Three lower bounds compared for a sech-type well in two-dimensional hyperbolic space

(a) A particle in two-dimensional hyperbolic space of curvature −1 has H = −∇² + V with V = sech²r − 36 sech⁶r (ħ²/2m = 1), where r is the distance from a fixed point. E₀ is its lowest energy. Bound E₀ by a solvable potential, by a factorization and by Temple's inequality.
(b) As in (a), with V = 10 sech²r − 36 sech⁶r.

Bounds are rounded outwards (lower ones down, upper ones up), and energy variances are rounded up. Gaps, percentages and ratios of misses come from the rounded numbers as printed.

(a) The ground state has no node, so work among radial states. Here ∇²ψ = ψ″ + ψ′ coth r, with weight sinh r. Put y = sech²r ∈ (0, 1], so that y′ = −2y tanh r, tanh²r = 1 − y and V = y − 36y³.

The Pöschl–Teller potential V₀ = −30y has levels eₙ = 1/4 − (9/2 − 2n)² for n < 9/4, and a continuum from 1/4. Since
  V − V₀ + 5 = 5 + 31y − 36y³ = (1 − y)(5 + 36y + 36y²) ≥ 0
min–max gives E₀ ≥ −20 − 5 = −25.

For real W(r), integrating ‖ψ′ + Wψ‖² by parts gives H = A†A + U, with A = d/dr + W and U = V + div W − W², where div W = W′ + W coth r. As A†A ≥ 0, E₀ ≥ inf U, and a number lies under U if the difference can be written with no negative term. With W = (a + by) tanh r, U = a − a² + (a² − 2ab + a − b + 1)y + (2ab − b² + 3b)y² + (b² − 36)y³, and inf U is largest near a = 3.80 and b = 5.01. For W = (15/4 + 81y/16) tanh r,
  div W = 15/4 − 21y/16 + 243y²/16 and W² = 225/16 + 765y/32 − 3159y²/256 − 6561y³/256
  U = −165/16 − 775y/32 + 7047y²/256 − 2655y³/256
  U + 3477/200 = (y − 4/5)²(2701/256 − 2655y/256) + (49/128)(y − 32/35)² ≥ 0
so E₀ ≥ −3477/200 = −17.385.

Let E₁ be the bottom of the rest of the spectrum in this sector. The Pöschl–Teller potential V₀ = −143y/4 has levels eₙ = 1/4 − (5 − 2n)² for n < 5/2, and a continuum from 1/4. Since
  V − V₀ = 147y/4 − 36y³ = y(1 − y)(36 + 36y) + 3y/4 ≥ 0
min–max gives E₁ ≥ −35/4. If E₁ ≥ ρ, then (H − E₀)(H − ρ) ≥ 0, so a state of mean energy η < ρ and variance σ² gives Temple's bounds η − σ²/(ρ − η) ≤ E₀ ≤ η.

For ψ = φ = sech⁸r, (H + 56)ψ = (73y − 36y³)φ. Averaging over the normalized φ², ⟨yⁿ⁺¹⟩/⟨yⁿ⟩ = (2n + 15)/(2n + 17), so ⟨y⟩ = 15/17, ⟨y²⟩ = 15/19, ⟨y³⟩ = 5/7, ⟨y⁴⟩ = 15/23 and ⟨y⁶⟩ = 5/9. Then
  (ψ, (H + 56)ψ) = ⟨73y − 36y³⟩ = 1095/17 − 180/7 = 4605/119
  ‖(H + 56)ψ‖² = ⟨5329y² − 5256y⁴ + 1296y⁶⟩ = 79935/19 − 78840/23 + 720 = 655185/437
so η = −56 + 4605/119 = −2059/119 and σ² = 655185/437 − (4605/119)² < 1.79. Thus E₀ ≥ −2059/119 − 1.79/(−35/4 + 2059/119) > −17.512.

So −17.385 ≤ E₀ ≤ −17.302, a gap of 0.47% of the binding energy (17.6 below the continuum at 1/4). Numerically (uncertified) E₀ ≈ −17.3486. On the same scale the lower bounds −25.000, −17.385 and −17.512 miss it by 43%, 0.21% and 0.93%, and the upper by 0.26%. Here the factorization comes 0.1634/0.0364 ≈ 4.5 times closer than Temple's inequality.

(b) Put y = sech²r ∈ (0, 1], so that y′ = −2y tanh r, tanh²r = 1 − y and V = 10y − 36y³.

The Pöschl–Teller potential V₀ = −99y/4 has levels eₙ = 1/4 − (4 − 2n)² for n < 2, and a continuum from 1/4. Since
  V − V₀ + 5/4 = 5/4 + 139y/4 − 36y³ = (1 − y)(5/4 + 36y + 36y²) ≥ 0
min–max gives E₀ ≥ −63/4 − 5/4 = −17.

With W = (a + by) tanh r, U = a − a² + (a² − 2ab + a − b + 10)y + (2ab − b² + 3b)y² + (b² − 36)y³, and inf U is largest near a = 2.87 and b = 5.37. For W = (72/25 + 134y/25) tanh r,
  div W = 72/25 − 62y/25 + 402y²/25 and W² = 5184/625 + 14112y/625 − 268y²/125 − 17956y³/625
  U = −3384/625 − 9412y/625 + 2278y²/125 − 4544y³/625
  U + 4763/500 = (y − 3/4)²(4564/625 − 4544y/625) + (2/125)(y − 1/2)² ≥ 0
so E₀ ≥ −4763/500 = −9.526.

The Pöschl–Teller potential V₀ = −238y/9 has levels eₙ = 1/4 − (25/6 − 2n)² for n < 25/12, and a continuum from 1/4. Since
  V − V₀ = 328y/9 − 36y³ = y(1 − y)(36 + 36y) + 4y/9 ≥ 0
min–max gives E₁ ≥ −40/9.

For ψ = φ = sech⁸r, (H + 56)ψ = (82y − 36y³)φ. Averaging over the normalized φ², ⟨yⁿ⁺¹⟩/⟨yⁿ⟩ = (2n + 15)/(2n + 17), so ⟨y⟩ = 15/17, ⟨y²⟩ = 15/19, ⟨y³⟩ = 5/7, ⟨y⁴⟩ = 15/23 and ⟨y⁶⟩ = 5/9. Then
  (ψ, (H + 56)ψ) = ⟨82y − 36y³⟩ = 1230/17 − 180/7 = 5550/119
  ‖(H + 56)ψ‖² = ⟨6724y² − 5904y⁴ + 1296y⁶⟩ = 100860/19 − 88560/23 + 720 = 951780/437
so η = −56 + 5550/119 = −1114/119 and σ² = 951780/437 − (5550/119)² < 2.83. Thus E₀ ≥ −1114/119 − 2.83/(−40/9 + 1114/119) > −9.937.

So −9.526 ≤ E₀ ≤ −9.361, a gap of 1.7% of the binding energy (9.75 below the continuum at 1/4). Numerically (uncertified) E₀ ≈ −9.4973. On the same scale the lower bounds −17.000, −9.526 and −9.937 miss it by 77%, 0.29% and 4.5%, and the upper by 1.4%. Here the factorization comes 0.4397/0.0287 ≈ 15 times closer than Temple's inequality.